Three protons and four neutrons in the 0g9/2 shell with a schematic force: bounds on the lowest I = 1/2, T = 1/2 level

Three protons and four neutrons occupy one j = 9/2 orbit, a finite basis of 20 states. In MeV,
H = −2 n₀ − 3 n₁ − n₃ − n₅ − n₆ − n₇ + n₈,
where n_J counts the pairs of angular momentum J = 0, …, 9 (isospin 1 for even J, 0 for odd). Bound E, the lowest of the 15 levels with total spin I = 1/2 and isospin T = 1/2.

Bounds are rounded outwards (lower ones down, upper ones up), and the certificate's collected terms down. Gaps and percentages come from the printed numbers.

⟨H⟩ depends only on the mean n_J ≥ 0, so minimizing it under any conditions that every state obeys bounds E from below. There are 7·6/2 = 21 pairs, so E ≥ 21·(−3) = −63. Written as a sum over pairs, T² fixes Y = n₀ + n₂ + n₄ + n₆ + n₈ at T(T + 1)/2 + 3·7·5/8 = 27/2. Likewise I² fixes X = 2 n₁ + 6 n₂ + 12 n₃ + 20 n₄ + 30 n₅ + 42 n₆ + 56 n₇ + 72 n₈ + 90 n₉ at I(I + 1) + 7·5·j(j + 1) = 3/4 + 3465/4 = 867. These sum rules give −26.285, at n₁ = 375/88, n₆ = 27/2 and n₉ = 285/88.

The square of the rank-k multipole operator (k = 2, …, 9) can't be negative. Recoupled into pairs, it is G_k = 7 + 2 Σ R_k(J) n_J ≥ 0, with R_k(J) = −10(−1)^J{9/2 9/2 J; 9/2 9/2 k} (a 6j symbol). The isovector one (k ≥ 1) is G′_k = 21 + 2 (Σ_(J even) − 3 Σ_(J odd)) R_k(J) n_J ≥ 0. The SO(5) quasi-spin Casimir gives n₀ = [(7 − v)(19 − v)/4 + t(t + 1) − 3/4]/10 at seniority v and reduced isospin t. State counting allows (v, t) = (3, 1/2), (5, 3/2), (5, 1/2) and (7, 1/2), with n₀ = 8/5, 1, 7/10 and 0, so n₀ ≤ 8/5.

Of these 18 inequalities the minimum violates three. Each step imposes the violated one that raises the bound most. Bounds come from the unrounded minima.
1. G′₂ = 21 + (66 n₀ − 174 n₁ + 43 n₂ − 69 n₃ + n₄ + 57 n₅ − 32 n₆ + 96 n₇ − 12 n₈ − 108 n₉)/33 is −25.2 there. Imposing G′₂ ≥ 0 gives E ≥ −25.709, at n₁ = 63/22, n₆ = 27/2, n₇ = 123/34 and n₉ ≈ 1.02. In its place, G₆ (which was −3.1) would give −25.788 and G′₉ (which was −0.20) would give −26.267.
2. G₂ = 7 + (66 n₀ + 58 n₁ + 43 n₂ + 23 n₃ + n₄ − 19 n₅ − 32 n₆ − 32 n₇ − 12 n₈ + 36 n₉)/33 is −3.45 there. Imposing G₂ ≥ 0 gives E ≥ −25.411, at n₀ ≈ 0.872, n₁ ≈ 2.64, n₆ ≈ 12.63, n₇ ≈ 3.13 and n₉ ≈ 1.74. In its place, G₆ (which was −1.5) would give −25.499.
3. G₇ = 7 − (43758 n₀ − 5746 n₁ − 21216 n₂ + 11424 n₃ + 11288 n₄ − 19176 n₅ + 12597 n₆ − 4603 n₇ + 927 n₈ − 81 n₉)/21879 is −0.66 there. Imposing G₇ ≥ 0 gives E ≥ −24.935, at n₀ ≈ 0.680, n₁ ≈ 2.63, n₂ ≈ 0.251, n₆ ≈ 12.57, n₇ ≈ 3.12 and n₉ ≈ 1.75.
Now all 18 hold. For a certificate, subtract the conditions with rounded multipliers, collect terms, and give all 21 pairs the lowest coefficient:
H ≥ H − 0.1384 G′₂ − 0.3798 G₂ − 0.7224 G₇ − 1.608 (Y − 27/2) − 0.03595 (X − 867)
≥ 42.25485 − 3.19960 n₀ − 3.19941 n₁ − 3.19944 n₂ − 1.02954 n₃ − 1.97000 n₄ − 2.73204 n₅ − 3.19948 n₆ − 3.19951 n₇ − 2.97736 n₈ − 3.19956 n₉
≥ 42.25485 − 21·3.19960 ≥ −24.937. The unrounded certificate, which isn't printed, proves the stronger −24.935.
Leaving out one group at a time, the linear program falls to −25.709 without the even-rank G_k, to −25.411 without the odd-rank G_k and to −25.230 without the G′_k, and can spare seniority.

Trial states in this sector bound E from above. One of greatest G₂, with n_J ≈ 0.71, 0.73, 3.09, 1.77, 3.04, 0.82, 2.60, 1.10, 4.06, 3.08, gives E ≤ −5.845. The best I = 1/2, T = 1/2 vector in 1,519 determinants (0.3 s), with n_J ≈ 0.86, 0.70, 1.99, 0.90, 1.53, 1.72, 6.80, 2.00, 2.32, 2.19, gives E ≤ −12.928. The best vector's excess of 12.009 MeV over −24.937 comes from the certificate's terms (multiplier times value in the unrounded state), led by 0.7224·4.05 for G₇ (24%), 0.3798·5.26 for G₂ (17%), 2.17006·0.900 for n₃ (16%), 0.1384·14.0 for G′₂ (16%) and 1.2296·1.53 for n₄ (16%).

For O of the form a†a†a† (T1) or a†a†a (T2), the three-body terms of O†O + OO† ≥ 0 cancel, which leaves 49 matrix conditions on the n_J, of size ≤ 10. Step 3 violates 21, above all T2 at rank 7/2 and isospin 1/2. That one implies 51 n₀ + 19 n₁ + 82 n₂ + 39 n₃ + 25 n₄ + 31 n₅ − 33 n₆ + 16 n₇ + n₈ + 28 n₉ ≥ 0, where step 3 has −211, and this cut alone gives −22.391. With all 49, a minimum (uncertified) has n_J ≈ 1.60, 1.12, 1.63, 0.00, 0.16, 0.77, 9.93, 3.11, 0.18, 2.49.
conditions | E ≥ | gap | time
sum rules | −26.285 | 171% | <1 ms
linear program | −24.935 | 154% | 2 ms
+ T1 | −24.135 | 144% | 20 ms
+ T2 | −20.203 | 93% | 60 ms
Gaps to the upper bound are shares of the 7.801 MeV of binding below −5.127, the mean energy of all T = 1/2 states. So −20.203 ≤ E ≤ −12.928 MeV, with the lower bound from the T2 row, whose own certificate isn't printed.

Nearby spins have these numbers of levels, two lower bounds and upper bound.
I | levels | linear program | + T1, T2 | E ≤
1/2 | 15 | −24.935 | −20.203 | −12.928
3/2 | 32 | −24.827 | −20.125 | −14.707
5/2 | 45 | −24.646 | −19.939 | −15.497
7/2 | 55 | −24.384 | −19.676 | −14.864
9/2 | 65 | −24.047 | −19.330 | −16.315
11/2 | 69 | −23.635 | −18.894 | −13.713
13/2 | 71 | −23.148 | −18.368 | −13.611
15/2 | 71 | −22.586 | −17.761 | −14.587
The lowest T = 1/2 level lies at or below −16.315. Run on all 23 possible spins, listed or not, the linear program leaves I ≤ 29/2 for it, the least bound among the rest being −15.178 at I = 31/2. Adding T1 and T2 leaves I ≤ 17/2, the least bound among the rest being −16.305 at I = 19/2.